Building the Kantorovich potential of five electrons on 8 sites of a diamond lattice

A finite lattice model has five electrons, at most two per site. With coordinates in units of 1/√3, the sites are A (1,1,0), B (2,0,1), C (0,2,1), D (2,4,1), E (1,3,2), F (2,2,3), G (0,4,3), H (1,5,4). The Coulomb pair energy 60/r is rounded to w = 60, 37, 31, 26, 24, 21, 18, 18 at squared distances r² = 1, 8/3, 11/3, 16/3, 19/3, 8, 32/3, 35/3. A pair on one site has w = 180. The mean occupations are ρ = A 0.6, B 0.5, C 0.5, D 0.7, E 1, F 0.8, G 0.6, H 0.3. A plan is a mixture of configurations (lists of occupied sites) with these means, and V is the least mean repulsion of any plan. No quantum state with these occupations has less.

The pair energies are
    A   B   C   D   E   F   G   H
A 180  60  60  31  37  31  24  18
B     180  37  26  31  37  21  18
C         180  37  60  37  37  24
D             180  60  37  37  31
E                 180  60  60  37
F                     180  37  31
G                         180  60
H                             180

Given any potential u on the sites, call a configuration's repulsion minus its sum of u its net energy. If c is the lowest of the 504 net energies, averaging gives V ≥ c + Σ u_i ρ_i. Start from u = 0. The lowest configuration is BCDFH, so V ≥ c = 37 + 26 + 37 + 18 + 37 + 37 + 24 + 37 + 31 + 31 = 315.

If every lowest configuration has at most k electrons in a set S, but ρ(S) > k, raising u on S by δ gains δ(ρ(S) − k), until a fuller configuration ties. Each step scans many sets for an S with a large gain. It lists the configurations that are lowest, then one that ties with them soonest and its present net energy.
1. S = EF has ρ = 1.8 but gets 1 from BCDFH. ABEFH has 2 there, at 360, so δ = 45. Now u = (0, 0, 0, 0, 45, 45, 0, 0), c = 270, V ≥ 351.
2. S = ACEG has ρ = 2.7 but gets at most 2 from ABEFH, BCDFH. ACEFH has 3 there, at 395 − 45 − 45 = 305, so δ = 35. Now u = (35, 0, 35, 0, 80, 45, 35, 0), c = 200, V ≥ 375.5.
3. S = CDEG has ρ = 2.8 but gets at most 2 from ABEFH, ACEFH, AEFGH. ACEFG has 3 there, at 443 − 35 − 35 − 80 − 45 − 35 = 213, so δ = 13. Now u = (35, 0, 48, 13, 93, 45, 48, 0), c = 174, V ≥ 385.9.
4. S = ABCDE has ρ = 3.3 but gets at most 3 from ACEFG, ACEFH, AEFGH. ABDEG has 4 there, at 387 − 35 − 13 − 93 − 48 = 198, so δ = 24. Now u = (59, 24, 72, 37, 117, 45, 48, 0), c = 102, V ≥ 393.1.
5. S = DEF has ρ = 2.5 but gets 2 from ABDEG, ACEFG, ACEFH. ADEFG has 3 there, at 414 − 59 − 37 − 117 − 45 − 48 = 108, so δ = 6. Now u = (59, 24, 72, 43, 123, 51, 48, 0), c = 90, V ≥ 396.1.
6. S = BCDEF has ρ = 3.5 but gets 3 from ABDEG, ACEFG, ACEFH, ADEFG. BCDEG has 4 there, at 406 − 24 − 72 − 43 − 123 − 48 = 96, so δ = 6. Now u = (59, 30, 78, 49, 129, 57, 48, 0), c = 72, V ≥ 399.1.
7. S = BF has ρ = 1.3 but gets 1 from ABDEG, ACEFG, ACEFH, ADEFG, BCDEG. ABEFG has 2 there, at 398 − 59 − 30 − 129 − 57 − 48 = 75, so δ = 3. Now u = (59, 33, 78, 49, 129, 60, 48, 0), c = 69, V ≥ 400.
8. S = BDFH has ρ = 2.3 but gets at most 2 from ABDEG, ABEFG, ACEFG, ACEFH, ADEFG, BCDEG, BCEFG. BCDEH has 3 there, at 361 − 33 − 78 − 49 − 129 = 72, so δ = 3. Now u = (59, 36, 78, 52, 129, 63, 48, 3), c = 63, V ≥ 400.9.
9. S = ABCDF has ρ = 3.1 but gets 3 from ABDEG, ABEFG, ACEFH, ADEFG, BCDEG, BCDEH, BCEFG, BCEFH. BCDEF has 4 there, at 422 − 36 − 78 − 52 − 129 − 63 = 64, so δ = 1. Now u = (60, 37, 79, 53, 129, 64, 48, 3), c = 60, V ≥ 401.

The lowest configurations can now be mixed into ρ, and such a plan attains the bound:
probability | configuration | repulsion | sum of u
0.4 | ADEFG | 31 + 37 + 31 + 24 + 60 + 37 + 37 + 60 + 60 + 37 = 414 | 354
0.2 | BCDEH | 37 + 26 + 31 + 18 + 37 + 60 + 24 + 60 + 31 + 37 = 361 | 301
0.1 | ABEFG | 60 + 37 + 31 + 24 + 31 + 37 + 21 + 60 + 60 + 37 = 398 | 338
0.1 | ACEFH | 60 + 37 + 31 + 18 + 60 + 37 + 24 + 60 + 37 + 31 = 395 | 335
0.1 | BCDEF | 37 + 26 + 31 + 37 + 37 + 60 + 37 + 60 + 37 + 60 = 422 | 362
0.1 | BCEFG | 37 + 31 + 37 + 21 + 60 + 37 + 37 + 60 + 60 + 37 = 417 | 357
Hence V = 0.4·414 + 0.2·361 + 0.1·398 + 0.1·395 + 0.1·422 + 0.1·417 = 401, which is 352.55 below the mean field, ½Σ_ij w_ij ρ_i ρ_j = 753.55. Relative to that 352.55, the gap was 24% initially, 7.2% after step 2, 1.4% after step 5, 0.28% after step 7 and 0.028% after step 8.